A quantum dot of 21 unit cubes in four layers

Layer 1:
· · · · · ·
· · · · · ·
A B · · · ·
· · · · · ·

Layer 2:
· · · · · ·
· · · · · ·
C D E · · ·
F · · · · ·

Layer 3:
· · · G H ·
I · J K L M
N O P Q · ·
R · · · · ·

Layer 4:
· · · · · ·
· · S T U ·
· · · · · ·
· · · · · ·

Layers are stacked along z, with x to the right and y up the page. Bound the lowest eigenvalue λ of the continuum −∇² in the union of A to U, with ψ = 0 on its surface. How much does λ rise when one cube is removed?

Bounds, including those on each rise, are rounded outwards (lower ones down, upper ones up). Gaps and rises come from the printed bounds.

Enlarging the dot lowers λ, so the enclosing 6×4×4 box gives λ ≥ π²(1/36 + 1/16 + 1/16) ≥ 1.507. The ball of the same volume 21, with a radius just under 1.7115, lies lower too (Faber–Krahn), so λ ≥ π²/1.7115² ≥ 3.369. Along a wall-to-wall chord of length ℓ, the kinetic energy is at least π²/ℓ² per unit probability. Summed over the axis-parallel chords through a point, 1/ℓ² is 1/16 + 1/9 + 1/9 = 41/144 in N; 1/16 + 1/9 + 1/4 = 61/144 in K; 1/9 + 1/9 + 1/4 = 17/36 in C; 1/16 + 1/4 + 1/4 = 9/16 in J, L and P; 1/16 + 1/9 + 1 = 169/144 in O and Q; 1/9 + 1/9 + 1 = 11/9 in D; and no less in A, B, E, F, G, H, I, M, R, S, T and U. So λ ≥ 41π²/144 ≥ 2.810.

A plane section, which costs at least its own lowest level (certified separately), can replace two of the chords. Each cube then pays for its section and for the chord normal to it.

normal | sections and their lower bounds | a cheapest cube | λ ≥
x | ACFINR 4.47; GKQT 8.10; EJPS 8.58; HLU 9.58; BDO 10.96; M 19.73 | N: 4.47 + π²/16 | 5.08
y | ABCDENOPQ 2.69; JKLMSTU 3.49; FR, GH 12.33; I 19.73 | N: 2.69 + π²/9 | 3.78
z | GHIJKLMNOPQR 3.55; CDEF 9.35; STU 10.96; AB 12.33 | N: 3.55 + π²/9 | 4.64

The inscribed 2×1×3 box ABCDNO gives λ ≤ 49π²/36 ≤ 13.44. A better trial state mixes the normalized ground states of four boxes, each extended by zero: u₁ on JKLSTU (3×1×2, level 13.44), u₂ on GHKL (2×2×1, level 14.81), u₃ on JKPQ (2×2×1, level 14.81) and u₄ on JKLM (4×1×1, level 20.36). Where they overlap, (∫uᵢuⱼ, ∫∇uᵢ·∇uⱼ) is (0.291, 1.77) for u₁u₂ and u₁u₃; (0.535, 6.92) for u₁u₄; (0.101, 0.500) for u₂u₃; (0.510, 6.59) for u₂u₄; (0.361, 4.66) for u₃u₄. These are rounded to the safe side, and ψ = 5u₁ + 3u₂ + 3u₃ − u₄ has ∫ψ² ≥ 52.702 and ∫|∇ψ|² ≤ 601.44, so λ ≤ 11.42.

Hersch's method gives each shared face its own number p, and adds p∫ψ² over that face to the energy on one side and −p∫ψ² on the other, which changes nothing in total. Each cube then separates into intervals with these Robin coefficients at their ends (∞ at walls), and λ is at least the lowest cube's level. The table gives each interval's two coefficients and its ground state, with rounded constants and coordinates measured within the cube, and adds up the exact levels, each rounded down.

cube | x ends: ground state | y | z | level ≥
A | (∞, −0.5): sin(1.17x) | (∞, ∞): sin(πy) | (∞, −1.6): sinh(1.43z) | 1.35 + 9.86 − 2.04 = 9.17
B | (0.5, ∞): sin(1.84(1−x)) | (∞, ∞): sin(πy) | (∞, −2.1): sinh(2.03z) | 3.37 + 9.86 − 4.12 = 9.11
C | (∞, 0.1): sin(1.63x) | (2.1, ∞): sin(2.31(1−y)) | (1.6, 0): cos(1.01(1−z)) | 2.66 + 5.33 + 1.01 = 9.00
D | (−0.1, −1): cosh(1.23x − 0.082) | (∞, ∞): sin(πy) | (2.1, −0.3): sin(0.847z + 0.38) | −1.51 + 9.86 + 0.71 = 9.06
E | (1, ∞): sin(2.03(1−x)) | (∞, ∞): sin(πy) | (∞, −2.2): sinh(2.14z) | 4.11 + 9.86 − 4.58 = 9.39
F | (∞, ∞): sin(πx) | (∞, −2.1): sinh(2.03y) | (∞, 0.5): sin(1.84z) | 9.86 − 4.12 + 3.37 = 9.11
G | (∞, 0.5): sin(1.84x) | (−2.1, ∞): sinh(2.03(1−y)) | (∞, ∞): sin(πz) | 3.37 − 4.12 + 9.86 = 9.11
H | (−0.5, ∞): sin(1.17(1−x)) | (−1.6, ∞): sinh(1.43(1−y)) | (∞, ∞): sin(πz) | 1.35 − 2.04 + 9.86 = 9.17
I | (∞, ∞): sin(πx) | (−3.2, ∞): sinh(3.19(1−y)) | (∞, ∞): sin(πz) | 9.86 − 10.18 + 9.86 = 9.54
J | (∞, −0.5): sin(1.17x) | (0.2, ∞): sin(1.69(1−y)) | (∞, 1.6): sin(2.20z) | 1.35 + 2.85 + 4.83 = 9.03
K | (0.5, 1): cos(1.14x − 0.41) | (1.7, 2.1): cos(1.68y − 0.79) | (∞, 1.6): sin(2.20z) | 1.29 + 2.83 + 4.83 = 8.95
L | (−1, 3.2): sinh(0.766(1−x) + 0.24) | (∞, 1.6): sin(2.20y) | (∞, 1.5): sin(2.17z) | −0.59 + 4.83 + 4.72 = 8.96
M | (−3.2, ∞): sinh(3.19(1−x)) | (∞, ∞): sin(πy) | (∞, ∞): sin(πz) | −10.18 + 9.86 + 9.86 = 9.54
N | (∞, 0.5): sin(1.84x) | (1.6, 3.2): sin(1.79(1−y) + 0.51) | (0, ∞): cos(πz/2) | 3.37 + 3.20 + 2.46 = 9.03
O | (−0.5, −1.8): cosh(1.93x − 0.26) | (∞, ∞): sin(πy) | (0.3, ∞): sin(1.74(1−z)) | −3.74 + 9.86 + 3.03 = 9.15
P | (1.8, 0.4): cos(1.26x − 0.96) | (∞, −0.2): sin(1.43y) | (2.2, ∞): sin(2.33(1−z)) | 1.59 + 2.05 + 5.41 = 9.05
Q | (−0.4, ∞): sin(1.26(1−x)) | (∞, −1.7): sinh(1.55y) | (∞, ∞): sin(πz) | 1.59 − 2.42 + 9.86 = 9.03
R | (∞, ∞): sin(πx) | (∞, −1.6): sinh(1.43y) | (−0.5, ∞): sin(1.17(1−z)) | 9.86 − 2.04 + 1.35 = 9.17
S | (∞, −0.6): sin(1.05x) | (∞, ∞): sin(πy) | (−1.6, ∞): sinh(1.43(1−z)) | 1.10 + 9.86 − 2.04 = 8.92
T | (0.6, 0.7): cos(1.08x − 0.51) | (∞, ∞): sin(πy) | (−1.6, ∞): sinh(1.43(1−z)) | 1.16 + 9.86 − 2.04 = 8.98
U | (−0.7, ∞): sin(0.921(1−x)) | (∞, ∞): sin(πy) | (−1.5, ∞): sinh(1.29(1−z)) | 0.84 + 9.86 − 1.66 = 9.04

Hence λ ≥ 8.92, set by S, which beats the planes' 5.08. Subdividing tightens this. Each row below uses the optimal p on its grid for the lower bound, and Rayleigh–Ritz with piecewise triquadratic functions for the upper one. Graded parts grow as 1:3:5 from both ends.

parts per side | numbers p | functions | lower | upper | gap/upper | time
1 | 28 | 57 | 9.02 | 10.54 | 14% | 10 ms
2 equal | 364 | 843 | 9.44 | 10.34 | 8.7% | 50 ms
4 equal | 3472 | 8631 | 9.81 | 10.25 | 4.3% | 0.7 s
4 graded | 3472 | 8631 | 9.92 | 10.22 | 2.9% | 0.9 s
6 graded | 12348 | 31427 | 10.04 | 10.20 | 1.6% | 5.7 s

Removing a cube can only raise λ. The same method encloses the new level, here for seven of the cubes, favouring the well-occupied ones, beside the (uncertified) probability that each held before. Rises are measured from [10.04, 10.20].

removed | probability | lower | upper | rise
H | 2.5% | 10.34 | 10.66 | 1.3% to 6.2%
J | 12% | 10.75 | 10.98 | 5.3% to 9.4%
K | 40% | 10.72 | 10.96 | 5.0% to 9.2%
L, which cuts off M | 12% | 10.64 | 10.90 | 4.3% to 8.6%
Q | 4.8% | 10.72 | 10.96 | 5.0% to 9.2%
T | 11% | 10.70 | 10.94 | 4.9% to 9.0%
U | 3.4% | 10.48 | 10.79 | 2.7% to 7.5%